The best shape of cluster for the Emery model on the CuO₂ plane

Spin-½ holes move on an infinite two-dimensional lattice with sites A, B and C in each cell. A is copper, and the rest oxygen. Each cell's bonds, with the far end's cell offset in brackets, are A–B, A–C, B–A(1,0), C–A(0,1). Coordination numbers are 4 for A, and 2 for B and C.

  H = Σ_bonds [−t T_ij + V n_i n_j] + Σ_sites [U d_i + ε n_i],

with T_ij = Σ_σ (c†_iσ c_jσ + h.c.), n_i = n_i↑ + n_i↓ and d_i = n_i↑ n_i↓. Here t = 1 and V = 1; U = 10, ε = 0 on A; U = 4, ε = 3 on B and C. There are n = 1/3 holes per site, or 1 per cell, and e is the ground-state energy per site.

Which of these clusters of seven sites gives the highest lower bound on e? Sites are named by position, so B10 is site B of cell (1,0).
  (a) A01 B01 A10 C10 A11 B11 A21
  (b) A01 B01 C01 A02 C10 A11 C11
  (c) A01 B01 C01 C10 A11 C11 A12
  (d) A01 B01 C01 C10 A11 B11 C11
  (e) A00 B00 C00 A01 B01 A10 A11
  (f) A01 B01 A10 C10 A11 B11 C11
  (g) A00 B00 C00 A01 B01 A10 C10
  (h) B00 B01 A10 B10 C10 A11 B11

Bounds are rounded outwards (lower ones down, upper ones up). Gaps come from the printed numbers.

Averaging a ground state over the lattice's symmetries keeps its energy and gives equivalent terms equal means. The equivalent sites are B ~ C. So if a cluster operator h has the same total coefficient, for each type of term, as one cell of H − μ Σ n_i, then 3e − μ = ⟨h⟩, which is at least the lowest level λ of h over all sectors of particle number and Sᶻ. Each bound has its own best μ, and a cluster's means refer to a mixture of the lowest states of h with the right density. A cell has four bonds, so with the sites numbered as listed, equal weights are:
cluster | bonds | shape | weight of a bond | of a site (A, B)
(a) | 12 25 34 45 56 67 | tree | 2/3 | 1/4, 2/3
(b) | 12 13 26 34 56 67 | tree | 2/3 | 1/3, 1/2
(c) | 12 13 25 45 56 67 | tree | 2/3 | 1/3, 1/2
(d) | 12 13 25 45 56 57 | tree | 2/3 | 1/2, 2/5
(e) | 12 13 26 34 45 57 | path | 2/3 | 1/4, 2/3
(f) | 12 25 34 45 56 57 | tree | 2/3 | 1/3, 1/2
(g) | 12 13 26 34 45 67 | path | 2/3 | 1/3, 1/2
(h) | 13 26 34 35 56 67 | tree | 2/3 | 1/2, 2/5

Upper bounds come from trial states. Uncorrelated sites, filled at random so as to minimize just the on-site terms, have energy 0. A Hartree–Fock state in a doubled cell (local spins up to 0.42, hardly any net spin) gives e ≤ −0.2856. Separate strips holding 15/16 of the bonds, in matrix-product states of bond dimension 50, give e ≤ −0.2672. A gap is the distance from a lower bound to −0.2856, relative to the energy 0.2856 gained over the uncorrelated sites.

Each bound is at its best μ. N lists the particle numbers in one optimal mixture, with uncertified probabilities.
cluster | equal weights | optimized weights | gap | N | seconds
(a) | −0.3386 | −0.3260 | 14% | 3 (0.55), 4 (0.45) | 0.9
(b) | −0.4028 | −0.3445 | 21% | 2 (0.24), 3 (0.76) | 1
(c) | −0.4028 | −0.3400 | 19% | 2 (0.23), 3 (0.77) | 2
(d) | −0.4130 | −0.3492 | 22% | 2 (0.89), 3 (0.11) | 1
(e) | −0.3481 | −0.3421 | 20% | 3 (0.62), 4 (0.38) | 0.7
(f) | −0.3911 | −0.3273 | 15% | 2 (0.21), 3 (0.79) | 1
(g) | −0.4076 | −0.3463 | 21% | 2 (0.25), 3 (0.75) | 1
(h) | −0.4149 | −0.3583 | 25% | 2 (0.88), 3 (0.12) | 0.9

Cluster (a) is best either way.

The weights of (h), at μ = 0.6, round to
  h = −0.75(T_13 + T_26 + T_34 + T_67)/4 − 3.25(T_35 + T_56)/2 + 10(d_3 + d_6)/2 + 0.65(d_1 + d_2 + d_4 + d_7)/4 + 7.35 d_5 + 0.39(n_1 n_3 + n_2 n_6 + n_3 n_4 + n_6 n_7)/4 + 3.61(n_3 n_5 + n_5 n_6)/2 − 0.02(n_1 + n_2 + n_4 + n_7)/4 + 4.82 n_5 − 0.6(n_3 + n_6)/2.
With 0, 1, 2, … holes the lowest levels are about 0.00, −1.23, −1.675, −1.675, −1.662, −1.56, −1.45, −1.24, −1.03, −0.66, −0.14, 3.91, 9.28, 22.54, 42.40. The proved minimum gives e ≥ [−1.6750 + 0.6]/3 ≥ −0.3584. A separate certificate, not shown, has less rounded coefficients, and its own minimum over all particle numbers gives −0.3583.

The weights of (f), at μ = 0.73, round to
  h = −1.48(T_12 + T_34)/2 − 2.21(T_25 + T_45)/2 − 0.31(T_56 + T_57)/2 + 2.04(d_1 + d_3)/2 + 7.96 d_5 + 7.02(d_2 + d_4)/2 + 0.98(d_6 + d_7)/2 + 0.87(n_1 n_2 + n_3 n_4)/2 + 1.16(n_2 n_5 + n_4 n_5)/2 + 1.97(n_5 n_6 + n_5 n_7)/2 + 5.67(n_2 + n_4)/2 − 1.13(n_6 + n_7)/2 + 0.18(n_1 + n_3)/2 − 0.91 n_5.
The levels are about 0.00, −1.56, −1.712, −1.712, −1.673, −1.61, −1.59, −0.86, −0.02, 2.23, 5.98, 11.17, 18.64, 27.85, 41.62. The proved minimum gives e ≥ [−1.7119 + 0.73]/3 = −0.3273.

For (a), at μ = 0.34, h is the sum over rows of the coefficient times the average of the operators.
operators | equal share | mean at equal shares (uncertified) | optimized coefficient, rounded
T_ij, total −4:
  T_12, T_34, T_67 | 1/2 | 0.53 | −1.64
  T_25, T_45, T_56 | 1/2 | 0.45 | −2.36
d_i on A, total 10:
  d_1, d_3, d_7 | 3/4 | 0.002 | 3.45
  d_5 | 1/4 | 0.01 | 6.55
n_i n_j, total 4:
  n_1 n_2, n_3 n_4, n_6 n_7 | 1/2 | 0.03 | 2.04
  n_2 n_5, n_4 n_5, n_5 n_6 | 1/2 | 0.04 | 1.96
n_i on A, total −0.34:
  n_1, n_3, n_7 | 3/4 | 0.78 | 0
  n_5 | 1/4 | 0.69 | −0.34
The terms that leave no choice add 8(d_2 + d_4 + d_6)/3 + 5.32(n_2 + n_4 + n_6)/3.
The levels are about 0.00, −1.07, −1.26, −1.318, −1.318, −0.36, 0.62, 1.79, 4.67, 8.85, 13.13, 19.32, 25.69, 33.30, 43.96. The proved minimum gives e ≥ [−1.3179 + 0.34]/3 ≥ −0.3260. Equal weights let ⟨n_1⟩ exceed ⟨n_5⟩ by 0.09, and the optimum brings both to about 0.78.

The gap 0.0404 of (a) splits among the terms of H by the difference of their uncertified means:
term | coefficient per site | mean in the bound | in the best trial state | part of the gap
T_ij | −4/3 | 0.46187 | 0.37517 | 0.116
d_i on A | 10/3 | 0.00389 | 0.00169 | −0.007
d_i on B and C | 8/3 | 0.00179 | 0.00159 | −0.001
n_i n_j | 4/3 | 0.03783 | 0.03367 | −0.006
n_i on B and C | 2 | 0.11087 | 0.07990 | −0.062

Two shapes can share H, each adding its own λ. Pairing (a) with (b), (c), (d), (e), (f), (g) or (h) gains nothing at this precision.

Result: −0.3260 ≤ e ≤ −0.2856, a gap of 14%. The lower bound comes from cluster (a), as worked above.

With U and V tripled, the optimized bounds become (a) −0.2336, (b) −0.2457, (c) −0.2425, (d) −0.2424, (e) −0.2445, (f) −0.2302, (g) −0.2476 and (h) −0.2549, so now (f) is best.